Ground state of 7 logarithmic charges on the interval (0, 1) beside 2 fixed charges

7 classical unit charges move on the interval (0, 1), with the pair energy −ln|x − x′|. Each also has the energy U(x) = −2 ln|x| − 2 ln|x − 1|, from a charge 2 fixed at 0 and a charge 2 fixed at 1. Find the lowest energy E₀, and how close small clusters come to it from below.

Bounds are rounded outwards (lower ones down, upper ones up). Gaps come from the printed bounds.

With the order fixed, every term is convex, so the energy lies above its tangent plane and a stationary point is that sector's minimum. Following Stieltjes, let y = Π(x − x_i). The force on x_i from the other mobile charges is y″/(2y′), and must equal U′ = −2/x − 2/(x − 1). So (x² − x)y″ + (8x − 4)y′ vanishes at all 7 zeros of y, and is a multiple of y. The leading power fixes the factor as 98.

The operator acts as x ↦ 8x − 4, x² ↦ 18x² − 10x, x³ ↦ 30x³ − 18x², x⁴ ↦ 44x⁴ − 28x³, x⁵ ↦ 60x⁵ − 40x⁴, x⁶ ↦ 78x⁶ − 54x⁵, x⁷ ↦ 98x⁷ − 70x⁶. Matching powers from the top, each coefficient is the one before times −7/2, −27/19, −20/27, −7/17, −9/40, −1/9, −2/49, so y is proportional to the shifted Jacobi polynomial 1292x⁷ − 4522x⁶ + 6426x⁵ − 4760x⁴ + 1960x³ − 441x² + 49x − 2, with zeros at 0.092, 0.206, 0.346, 0.5, 0.654, 0.794, 0.908.

The energy needs only symmetric functions. The discriminant Π(x_i − x_j)² is 2⁻¹⁶·3⁶·7⁷·17⁻⁹·19⁻¹¹, while |y(0)| = 2⁻¹·17⁻¹·19⁻¹ and |y(1)| = 2⁻¹·17⁻¹·19⁻¹. So
E₀ = 12 ln 2 − 3 ln 3 − 3.5 ln 7 + 8.5 ln 17 + 9.5 ln 19,
which lies between 50.265727 and 50.265728.

Cluster bounds, for comparison. Averaging over all subsets of m charges, E is 42/(m(m − 1)) times the mean energy of a subset in the weaker field tU, with t = (m − 1)/6. The same equation gives a subset's minimum. The last column is the gap per pair, relative to the unit coupling.
m | t | polynomial | best positions | minimum | factor | lower bound | gap
2 | 1/6 | 7x² − 7x + 1 | 0.173, 0.827 | 1.72092 | 21 | 36.139 | 67%
3 | 1/3 | 34x³ − 51x² + 21x − 2 | 0.136, 0.5, 0.864 | 6.11790 | 7 | 42.825 | 35%
4 | 1/2 | 42x⁴ − 84x³ + 56x² − 14x + 1 | 0.117, 0.357, 0.643, 0.883 | 13.14074 | 7/2 | 45.992 | 20%
5 | 2/3 | 2294x⁵ − 5735x⁴ + 5270x³ − 2170x² + 385x − 22 | 0.106, 0.282, 0.5, 0.718, 0.894 | 22.82533 | 21/10 | 47.933 | 11%
6 | 5/6 | 13489x⁶ − 40467x⁵ + 47355x⁴ − 27265x³ + 7980x² − 1092x + 52 | 0.098, 0.237, 0.408, 0.592, 0.763, 0.902 | 35.19501 | 7/5 | 49.273 | 4.7%